Weighted Anderson clusters for the spin-1 Heisenberg period-three chain with biquadratic exchange

Each cell n ∈ ℤ has spins aₙ, bₙ and cₙ of length 1 (ħ = 1), and

H = Σₙ [−aₙ·bₙ + 2 bₙ·cₙ + 0.5 cₙ·aₙ₊₁ + 0.25 (aₙ·bₙ)² − 0.5 (bₙ·cₙ)² − 0.125 (cₙ·aₙ₊₁)²].

Bound the ground-state energy per cell, e, by sharing each coupling among its copies in a finite cluster, equally and then optimally.

Gaps come from the printed, rounded bounds.

If the translates of K add up to H, then e is at least K's lowest level. All bounds are verified and rounded outwards. On the consecutive sites a₁, b₁, c₁, a₂ (written a₁…a₂), equal shares give

K = −a₁·b₁ + 2 b₁·c₁ + (1/2) c₁·a₂ + (1/4) (a₁·b₁)² − (1/2) (b₁·c₁)² − (1/8) (c₁·a₂)².

The sectors of K begin at −5.940 for total spin 0 (3 multiplets), −6.143 for 1 (6), −6.513 for 2 (6), −2.875 for 3 (3) and 1.125 for 4 (1). So e ≥ −6.513.

On b₁…a₃, equal shares give

K = −a₂·b₂ + b₁·c₁ + b₂·c₂ + (1/4) [c₁·a₂ + c₂·a₃ + (a₂·b₂)²] − (1/4) [(b₁·c₁)² + (b₂·c₂)²] − (1/16) [(c₁·a₂)² + (c₂·a₃)²].

The lowest sectors of K begin at −6.262 for total spin 0 (15 multiplets), −6.397 for 1 (36), −6.652 for 2 (40) and −4.893 for 3 (29). So e ≥ −6.652.

The lowest multiplet has ⟨b₁·c₁⟩ = −1.97 and ⟨b₂·c₂⟩ = −1.76; ⟨c₁·a₂⟩ = −0.42 and ⟨c₂·a₃⟩ = −0.87; ⟨(b₁·c₁)²⟩ = 3.90 and ⟨(b₂·c₂)²⟩ = 3.33; ⟨(c₁·a₂)²⟩ = 1.59 and ⟨(c₂·a₃)²⟩ = 1.93. To first order, moving part of a positive coupling to a copy with a higher mean, or of a negative coupling to a copy with a lower mean, raises the level, though the joint optimum need not follow this for every copy. Optimizing and rounding gives

K = −a₂·b₂ + 0.109 b₁·c₁ + 1.891 b₂·c₂ − 0.002 c₁·a₂ + 0.502 c₂·a₃ + 0.25 (a₂·b₂)² + 0.028 (b₁·c₁)² − 0.528 (b₂·c₂)² − 0.019 (c₁·a₂)² − 0.106 (c₂·a₃)².

The lowest sectors of K begin at −6.290 for total spin 0, −6.485 for 1, −6.5125 for 2 and −6.479 for 3. So e ≥ −6.513.

Matrix-product states of bond dimension χ give e ≤ −5.906 (χ = 2), −6.4987 (χ = 4) and −6.4994 (χ = 8 to 48). For 8 of the 16 clusters tried, picked by their results, the table has the lower bound with equal shares, that level's total spin, and the bound with optimized shares. A gap is the distance to −6.4994 as a fraction of that bound's depth below the infinite-temperature energy of −0.5.

cluster | spins | states | equal shares | total spin | gap | optimized | gap | time
a₁…a₂ | 4 | 81 | −6.513 | 2 | 0.23% | −6.513 | 0.23% | 0.02 s
a₁…b₂ | 5 | 243 | −6.714 | 3 | 3.6% | −6.513 | 0.23% | 0.04 s
b₁…c₂ | 5 | 243 | −6.655 | 1 | 2.6% | −6.648 | 2.5% | 0.05 s
c₁…a₃ | 5 | 243 | −6.895 | 1 | 6.6% | −6.513 | 0.23% | 0.04 s
b₁…a₃ | 6 | 729 | −6.652 | 2 | 2.5% | −6.513 | 0.23% | 0.1 s
a₁…a₃ | 7 | 2187 | −6.5062 | 3 | 0.11% | −6.5057 | 0.11% | 0.3 s
a₁…b₃ | 8 | 6561 | −6.633 | 4 | 2.2% | −6.5057 | 0.11% | 1 s
b₁…a₄ | 9 | 19683 | −6.586 | 3 | 1.4% | −6.5054 | 0.10% | 9 s

So −6.5054 ≤ e ≤ −6.4994. The lower bound comes from the row b₁…a₄, by a separate certificate that is not printed. The cluster b₁…c₂, which cuts a₁·b₁, (a₁·b₁)² on the left and c₂·a₃, (c₂·a₃)² on the right, leaves an optimized gap of 0.1486, which is 11 times the 0.0136 of c₁…a₃, which cuts b₁·c₁, (b₁·c₁)² on the left and a₃·b₃, (a₃·b₃)² on the right.

On b₁…a₄, the rounded shares below, listed from left to right, prove e ≥ −6.5056. This cluster's −6.5054 in the table above uses the shares before rounding. At the optimum, some state of the lowest level gives all copies of a term one mean. The means are uncertified.

term | copies' means at equal shares | new shares | common mean at the optimum | trial state
aₙ·bₙ | 0.76, 0.76 | −0.51, −0.49 | 0.664 | 0.657
bₙ·cₙ | −1.96, −1.81, −1.81 | 0.05, 1.09, 0.86 | −1.856 | −1.860
cₙ·aₙ₊₁ | −0.43, −0.77, −0.83 | 0, 0.28, 0.22 | −0.743 | −0.729
(aₙ·bₙ)² | 1.03, 1.04 | 0.125, 0.125 | 1.060 | 1.062
(bₙ·cₙ)² | 3.90, 3.46, 3.45 | 0.01, −0.25, −0.26 | 3.586 | 3.595
(cₙ·aₙ₊₁)² | 1.60, 1.84, 1.90 | −0.01, −0.065, −0.05 | 1.827 | 1.814

Periodic rings have the uncertified energies per cell −6.5053 for 2 cells (inside [−6.5054, −6.4994]) and −6.4998 for 3 (inside).

With coupling J on (cₙ·aₙ₊₁)², the cluster b₁…a₃ has these rounded best shares. The upper bounds use χ ≤ 16.

J | equal-share bound | shares of bₙ·cₙ | cₙ·aₙ₊₁ | (bₙ·cₙ)² | (cₙ·aₙ₊₁)² | e ≥ | e ≤
−0.0625 | −6.543 | 0, 2 | 0, 0.5 | 0, −0.5 | 0, −0.0625 | −6.399 | −6.387
−0.1875 | −6.764 | 0.2, 1.8 | 0, 0.5 | 0.05, −0.55 | −0.05, −0.1375 | −6.632 | −6.614
−0.25 | −6.878 | 0.25, 1.75 | 0, 0.5 | 0.05, −0.55 | −0.05, −0.2 | −6.750 | −6.731
−0.375 | −7.116 | 0.5, 1.5 | 0, 0.5 | 0.1, −0.6 | −0.1, −0.275 | −7.000 | −6.975